The vertical singlet–triplet gap of borepin, by partitioning

Borepin, C₆H₇B, is the planar ring BH–CH–CH–CH–CH–CH–CH, numbered 1 to 7 in that order. The ring atoms lie on a circle in the yz plane, with z pointing from its centre to B1 and numbers increasing from +z towards +y, and outside bonds are radial. Its bonds, and their symmetric copies, are B1–C2 = 1.53, C2–C3 = 1.38, C3–C4 = 1.42, C4–C5 = 1.38, B–H = 1.19 and C–H = 1.09 Å. Ĥ is the Coulomb Hamiltonian of 6 π electrons (42 more are frozen) in 7 orbitals: π₁² π₂² π₃² of Hartree–Fock (RHF) in cc-pVDZ, and the 4 virtual π combinations closest to the STO-3G space. Its rounded integrals define a finite-basis problem, not the continuum one. Energies are in mEh, with totals counted from E(RHF) = −255.954 Eh. The Fock levels are π₁ −479 (25% each on C4 and C5), π₂ −373 (28% each on C3 and C6), π₃ −315, π₄ 151 (25% each on C2 and C7), π₅ 170 (42% on B1), π₆ 417 (25% each on C4 and C5) and π₇ 442 (41% on B1). Percentages are uncertified weights of orbitals on atoms and, below, of vectors in excitations i → a of the RHF determinant (only the largest are listed). The active orbitals are then relaxed to minimize the mean energy of the two states below (CASSCF), and keep their names.

Bound G = E(triplet) − E(singlet) between the lowest states of each spin in these orbitals (labels in C₂v), from growing sets of perturbatively selected configurations. Bounds are rounded outwards. Widths are taken from the printed bounds; other table entries, intermediate steps and diagnostics use unrounded values.

As an exception, the bounds on G come from the printed bounds on the two energies. The Ritz bound U is rounded up.

Each set starts from the heaviest configuration in its spin's lowest state, as found by an untimed diagonalization. The kept configurations give a Ritz bound U, with residual r. Replacing Ĥ's block among the others by anything smaller gives a lower bound, as a small Schur complement. Two choices are a flat floor q, and a scaled diagonal U + κ(D − U), with D each configuration's mean energy. The best q and κ are found from that whole block, and proved by Cholesky factorizations. For small r, the scaled bound is usually about U − e₂/κ, where e₂ = Σr²/(D − U) is the second-order correction.

The singlet (254 ¹A₁ states) starts from RHF's occupations. Its largest second-order terms are 13.6 (π₂ π₃ → π₄ π₅), 10.5 (π₃² → π₄²) and 6.81 (π₁ π₃ → π₄ π₆). With a residual norm of 229.21 and q = 88, the flat bound is 44.95 − √(43.05² + 229.21²) ≈ −188.3.
kept | ms | U | ‖r‖ | q | flat bound | e₂ | κ | scaled bound | state that limits κ
1 | 25 | 2.0 | 229 | 88 | −188.3 | 76.8 | 0.19 | −168.2 | 28% π₂ → π₄
4 | 25 | −20.5 | 211 | 113 | −179.7 | 52.5 | 0.28 | −145.4 | 32% π₃ → π₅
12 | 25 | −52.3 | 161 | 125 | −157.9 | 25.5 | 0.35 | −117.7 | 33% π₃ → π₅
28 | 27 | −69.7 | 103 | 180 | −115.3 | 8.69 | 0.46 | −90.1 | 44% π₃ → π₅
61 | 33 | −77.9 | 58.8 | 356 | −87.9 | 2.41 | 0.56 | −82.9 | 8.8% π₁² π₃ → π₄² π₅
114 | 43 | −80.2 | 32.0 | 511 | −82.2 | 0.621 | 0.67 | −81.3 | 6.4% π₁ π₃² → π₅² π₇
With 61 kept, the scaled bound is 2.0 under the uncertified −80.916, and the flat one 7.0. Plain U − e₂ is no bound: with 1 kept it gives −74.8, above that −80.916.

The triplet (300 ³B₂ states) starts from π₃ → π₄. Left outside is a state that is 65% π₂ → π₅, too low for a useful κ. With a residual norm of 220.34 and q = 103, the flat bound is 108.28 − √(5.28² + 220.34²) ≈ −112.2.
kept | ms | U | ‖r‖ | q | flat bound | e₂ | κ | scaled bound | state that limits κ
1 | 20 | 113.6 | 220 | 103 | −112.2 | – | – | – | 65% π₂ → π₅
6 | 33 | 88.6 | 204 | 137 | −98.6 | 62.3 | 0.14 | −75.6 | 40% π₁ → π₄
12 | 34 | 67.3 | 182 | 141 | −93.9 | 39.3 | 0.20 | −57.5 | 36% π₁ → π₄
32 | 36 | 43.4 | 144 | 178 | −64.3 | 20.6 | 0.35 | −14.8 | 39% π₁ → π₄
68 | 41 | 26.9 | 91.2 | 359 | −1.3 | 7.00 | 0.55 | 12.8 | 6.6% π₁ π₂ → π₅²
142 | 67 | 20.1 | 47.3 | 557 | 15.3 | 1.57 | 0.70 | 17.6 | 14% π₁ π₂² → π₄ π₅ π₇
With 68 kept, the scaled bound is 5.4 under the uncertified 18.215, and the flat one 20. Plain U − e₂ is no bound: with 6 kept it gives 26.3, above that 18.215. Ignoring the signs outside the kept 68, as Gershgorin's discs do, would cut κ from 0.55 to −0.36.

Factorizations show that no other symmetry of either spin in this space falls below its bound. Row by row, with the better lower bound, G lies in [−114.2, 281.8], [−55.1, 234.0], [−5.2, 185.0], [54.9, 133.5], [90.7, 109.8] and [97.8, 101.4]. The last is [2.661, 2.760] eV, with a width of 3.6% of the uncertified |G| = 99.13 mEh. In this space the singlet is lower, as row 4 is the first to show.